Glauber dynamics of the Ising ferromagnet in a field on the honeycomb lattice with a site on every edge

Every site of the honeycomb lattice with a site on every edge (each corner site has 3 neighbours; each edge site has 2 neighbours) has a spin + or −. A configuration's weight has a factor 5/2 per bond with equal spins and 3 per +. At rate 1 each site is redrawn given the rest. Bound the generator's least nonzero decay rate Δ, for all large periodic systems whose sides are multiples of 6 cells.

All bounds and ranges are rounded outwards (lower limits down, upper ones up). The percentage width comes from the printed bounds.

Dobrushin's bound. A one-site difference between two coupled copies heals at rate 1. It spreads to a neighbour no faster than its influence, the total variation by which it changes that neighbour's law. So Δ ≥ 1 − Σ influence. Throughout, outside neighbours are treated as independent, even if shared or adjacent, which only adds cases. A site's law, as one neighbour (the partner) changes, with one row for each value of its odds:
other neighbours | odds +:− without the partner | P(+) if the partner is +, − | influence
corner site:
++ | 75:4 | 375/383, 15/17 | 630/6511
+− | 3:1 | 15/17, 6/11 | 63/187
−− | 12:25 | 6/11, 24/149 | 630/1639
edge site:
+ | 15:2 | 75/79, 3/4 | 63/316
− | 6:5 | 3/4, 12/37 | 63/148
With the largest influences rounded up, weighting corner and edge sites 58:45 multiplies each term by the neighbour's weight over the site's, and 1 − max((135/58)·63/148, (116/45)·0.3844) gives Δ ≥ 0.00910.

Pairs. Minus the generator is a sum H of projectors hₓ = 1 − (conditional average over site x), which commute unless adjacent, so H² ≥ H + Σ{h,h′} over bonds. Also {h,h′} ≥ −c(th + h′/t) for any t > 0, with c the two sites' maximal correlation given the rest. The largest distinct values:
their odds without each other | joint weights | c²
75:4, 15:2 | [[1125,60], [24,8]] | 7560²/(1185·32·1149·68) = 19845/1028738
75:4, 6:5 | [[1125,375], [24,50]] | 47250²/(1500·74·1149·425) = 19845/481814
3:1, 15:2 | [[225,12], [30,10]] | 1890²/(237·40·255·22) = 3969/59092
3:1, 6:5 | [[90,30], [12,25]] | 1890²/(120·37·102·55) = 3969/27676
12:25, 15:2 | [[450,24], [375,125]] | 47250²/(474·500·825·149) = 19845/258962
12:25, 6:5 | [[72,24], [60,125]] | 7560²/(96·185·132·149) = 19845/121286
So c ≤ 0.4046. Then weighting corner and edge sites 49:40 multiplies each term by the neighbour's weight over the site's, and 1 − max((120/49)·0.4046, (49/20)·0.4046) gives Δ ≥ 0.00873.

The coefficient of h may depend on the other sites, which h leaves alone. An exact check shows {h,h′} + ah + a′h′ ≥ 0 with these a, listed by the site's odds without its partner, for partner +, −:
corner site: 75:4 → 0.26, −0.02; 3:1 → 0.4, 0.17; 12:25 → 0.44, 0.26
edge site: 15:2 → 0.39, 0.15; 6:5 → 0.63, 0.39
Over its bonds, a site's a add up to 3·0.26 = 0.78 amid +++ (corner); −0.02 + 2·0.4 = 0.78 amid ++− (corner); 2·0.17 + 0.44 = 0.78 amid +−− (corner); 3·0.26 = 0.78 amid −−− (corner); 2·0.39 = 0.78 amid ++ (edge); 0.15 + 0.63 = 0.78 amid +− (edge); 2·0.39 = 0.78 amid −− (edge). The largest possible sum is 0.78, so Δ ≥ 0.22.

Clusters. A semidefinite program shares the products in H² among the bonds and the connected sets of k sites, so that each set's Σb{h,h′} + Σah is ≥ 0 for every boundary. Then Δ ≥ 1 − Σa, summed over the sets that contain a site.
k | shapes | boundary cases | Δ ≥ (each a constant) | Δ ≥ (each a depends on the neighbours) | unknowns in the latter | seconds
2 | 1 | 6 | 0.00917 | 0.229 | 10 | 0.02
3 | 2 | 18 | 0.121 | 0.345 | 33 | 0.03
4 | 2 | 22 | 0.199 | 0.430 | 48 | 0.1
5 | 3 | 37 | 0.264 | 0.492 | 80 | 1
Without the positive products of non-neighbours, k = 5 gives 0.258.

Upper bound. Δ ≤ ⟨H²⟩/⟨H⟩ for any test function. Take Σεₓuₓ, with u = 1, −1 on +, − and ε of one sign, of size 3:2 on corner and edge sites. With dₓ = hₓuₓ, the ratio is 1 + 2Σ_bonds Re(ε*ε′)⟨dd′⟩/Σ_sites |ε|²⟨d²⟩. Each average lies between its extremes over all boundary conditions of a surrounding patch:
patch | ⟨d²⟩ corner | ⟨d²⟩ edge | ⟨dd′⟩ | Δ ≤
5 sites (0.01 s) | 0.145 to 0.384 | 0.23 to 0.54 | −0.129 to −0.03 | 0.839
10 sites (0.02 s) | 0.152 to 0.228 | 0.24 to 0.295 | −0.0576 to −0.0325 | 0.694
14 sites (0.03 s) | 0.154 to 0.176 | 0.241 to 0.269 | −0.0426 to −0.033 | 0.629
20 sites (0.6 s) | 0.154 to 0.165 | 0.241 to 0.248 | −0.0365 to −0.0332 | 0.598
Per cell, the last is 1 + (−72·0.0332)/(18·0.165 + 12·0.248). So 0.492 ≤ Δ ≤ 0.598, a width of 18% of the upper bound.